Bounds on ground-state correlations in the Hubbard model on the diamond chain at n = 1

Spin-½ electrons move on an infinite one-dimensional lattice with sites A, B and C in each cell. Each cell's bonds, with the far end's cell offset in brackets, are A–B, A–C, B–A(1), C–A(1). Coordination numbers are 4 for A, and 2 for B and C.

  H = −Σ_bonds t T_ij + Σ_sites (U/2) q_i²,

with T_ij = Σ_σ (c†_iσ c_jσ + h.c.) and q_i = n_i − 1. Here t = 1 and U = 4. There is n = 1 electron per site, and e is the ground-state energy per site. What can be proved about ⟨q(A0)²⟩ and ⟨S(A0)·S(B0)⟩, with S_i the spin at i, and about other local means, in any ground state averaged over the translations and point symmetries of H? Sites are named by position, so B1 is site B of cell 1.

Bounds and proved ranges are rounded outwards (lower ends down, upper ends up). Percentages and ratios come from the printed numbers.

Averaging also over spin rotations and the particle–hole symmetry changes none of the means bounded here. The state's expectation values (moments) have the given density, and obey four more kinds of constraint. Minimizing and maximizing a mean over all symmetric moments that do so is a semidefinite program, whose dual certifies the range.

Positivity: ⟨O†O⟩ ≥ 0 for every O on one bond, and for all linear combinations of the following. Operators are taken from windows: those of radius 0 to 5, counted in bonds, around the site B0 hold 1, 3, 8, 10, 14 and 16 sites. The largest supplies c_i; b_i. That of radius 2 supplies S_i; {n_i, n_i²}; c_i c_i; c†_i c_j; c_i c_j; q_i c_j; S_i c_j; c†_i c_j c_j; S_i S_j; S_i c_l; q_i c_l. Here a pair i, j is a bond; l is two bonds from i; b_iσ = (2n_i,−σ − 1)c_iσ. Adjoints and all spin components are included. Positivity is also imposed for all O on the sites A0 B0 C0 A1. These involve 681 moments and give e ≥ −0.6424.

Energy: a ground state lies below every trial state. Uncorrelated sites, filled at random so as to minimize just the on-site terms, have energy 0. A Hartree–Fock state (local spins up to 0.41, a net spin of 0.17 per site) gives e ≤ −0.5634. Matrix-product states of bond dimension 16, 40 and 100 give e ≤ −0.6151, −0.6161 and −0.6162, the last with Sᶻ = 1/2 per cell. So the moments' energy is held below −0.6162.

Stationarity: ⟨[H, O]⟩ = 0 for every number-conserving O. A search among O of low degree gave 15 independent equations with no new moments, raising the bound to −0.6407. Examples follow. We write P_ij = c†_i↑ c†_i↓ c_j↓ c_j↑ + h.c., X_ij = Σ_σ (c†_iσ c_jσ + h.c.)(n_i,−σ − ½), Y_ij = Σ_σ (c†_iσ c_jσ + h.c.)(n_i,−σ − n_j,−σ)², S_ij = ½ c†_i σ c_j + h.c. (σ being the Pauli matrices) and R_kij = c†_k↑ c†_k↓ (c_i↓ c_j↑ + c_j↓ c_i↑) + h.c.
O = Σ_σ (n_i,−σ − ½) c†_iσ c_jσ − h.c., with i = A1, j = B1, gives after merging equivalent terms
  −1 + 2⟨q(A1)²⟩ − ⟨q(A1) q(B1)⟩ + 4⟨S(A1)·S(B1)⟩ + 2⟨P(A1,B1)⟩ + 2⟨Y(A1,B1)⟩ + ⟨X(A1,A2)⟩ − 0.5⟨q(A1) T(B1,C1)⟩ + 2⟨S(A1)·S(B1,C1)⟩ + ⟨R(A1,B1,C1)⟩ − 0.5⟨q(A1) T(B0,B1)⟩ + 2⟨S(A1)·S(B0,B1)⟩ + ⟨R(A1,B0,B1)⟩ − 0.5⟨q(A1) T(C0,B1)⟩ + 2⟨S(A1)·S(C0,B1)⟩ + ⟨R(A1,C0,B1)⟩ = 0.
Without stationarity, the moments found at the lowest and highest ⟨q(A0)²⟩ make it −0.69 and 0.64.
O = Σ_σ (n_i,−σ − ½) c†_iσ c_jσ − h.c., with i = B1, j = A1, gives after merging equivalent terms
  −1 + 2⟨q(B1)²⟩ − ⟨q(A1) q(B1)⟩ + 4⟨S(A1)·S(B1)⟩ + 2⟨P(A1,B1)⟩ + 2⟨Y(A1,B1)⟩ + ⟨X(B1,C1)⟩ + ⟨X(B0,B1)⟩ + ⟨X(C0,B1)⟩ − 0.5⟨q(B1) T(A1,A2)⟩ + 2⟨S(B1)·S(A1,A2)⟩ + ⟨R(B1,A1,A2)⟩ = 0.
From the best trial state's unrounded means these terms are about −1.00, 0.30, 0.06, −0.93, 0.11, 1.20, 0.13, 0.04, 0.04, 0.06, −0.13 and 0.12, which cancel to two decimals. Without stationarity, the moments found at the lowest and highest ⟨q(A0)²⟩ make it −0.50 and 0.34.

Stability: the state is a ground state of H − μN for some chemical potential μ, so ⟨O†[H − μN, O]⟩ ≥ 0. This is imposed for linear combinations of one-site operators from the window of radius 2. Particle–hole symmetry allows μ = 0, so they may add or remove particles. For Hermitian O it is the sum rule ⟨[O, [H, O]]⟩ ≥ 0:
  O = q(A0) gives 4⟨T(A0,B0)⟩ ≥ 0.

The table has the proved ranges as constraints are added, and then as some are weakened again.
constraints | ⟨q(A0)²⟩ | ⟨S(A0)·S(B0)⟩ | seconds
single bonds and energy | 0.014 to 0.793 | −0.739 to 0.019 | <0.1
positivity and energy | 0.170 to 0.348 | −0.284 to −0.117 | 5
+ stationarity | 0.225 to 0.309 | −0.266 to −0.121 | 5
+ stability | 0.225 to 0.309 | −0.266 to −0.121 | 5
all four, with the mean-field ceiling −0.5634 | 0.196 to 0.383 | −0.282 to −0.061 | 5
no energy ceiling | 0.044 to 0.431 | −0.284 to 0.176 | 5
no energy ceiling and no stability | 0.000 to 1.000 | −0.293 to 0.250 | 4
For ⟨q(A0)²⟩, stationarity narrows the range by 53%. With no ceiling it is 4.6 times as wide, and there stability cuts 61% of the range. For ⟨S(A0)·S(B0)⟩, stationarity narrows the range by 13%. With no ceiling it is 3.2 times as wide, and there stability cuts 15% of the range.

With all constraints, the proved ranges are these, beside uncertified values.
mean | bonds apart | proved range | best trial state | mean field
⟨q(A0)²⟩ | 0 | 0.225 to 0.309 | 0.256 | 0.284
⟨q(B0)²⟩ | 0 | 0.128 to 0.191 | 0.150 | 0.156
⟨T(A0,B0)⟩ | 1 | 0.704 to 0.805 | 0.740 | 0.721
⟨S(A0)·S(B0)⟩ | 1 | −0.266 to −0.121 | −0.232 | −0.185
⟨S(B0)·S(C0)⟩ | 2 | 0.017 to 0.189 | 0.179 | 0.175
⟨S(B0)·S(B1)⟩ | 2 | −0.227 to 0.194 | 0.154 | 0.172
⟨S(A0)·S(A1)⟩ | 2 | −0.028 to 0.152 | 0.088 | 0.110
⟨q(A0) q(B0)⟩ | 1 | −0.077 to −0.042 | −0.056 | −0.065
⟨q(A0) q(A1)⟩ | 2 | −0.069 to 0.048 | −0.009 | −0.007
⟨q(B0) q(C1)⟩ | 2 | −0.053 to 0.045 | −0.003 | −0.002
⟨q(B0) q(C0)⟩ | 2 | −0.044 to 0.010 | −0.016 | −0.015
⟨P(A0,B0)⟩ | 1 | 0.044 to 0.072 | 0.056 | 0.065

The sign of the spin correlation is antiferromagnetic for ⟨S(A0)·S(B0)⟩, and ferromagnetic for ⟨S(B0)·S(C0)⟩, and left open for ⟨S(B0)·S(B1)⟩ and ⟨S(A0)·S(A1)⟩. The ranges prove, for instance, ⟨q(A0)²⟩ > ⟨q(B0)²⟩. They exclude none of the mean-field values. The energy itself is known to 4.0% of the 0.6162 gained over the uncorrelated sites: −0.6407 ≤ e ≤ −0.6162.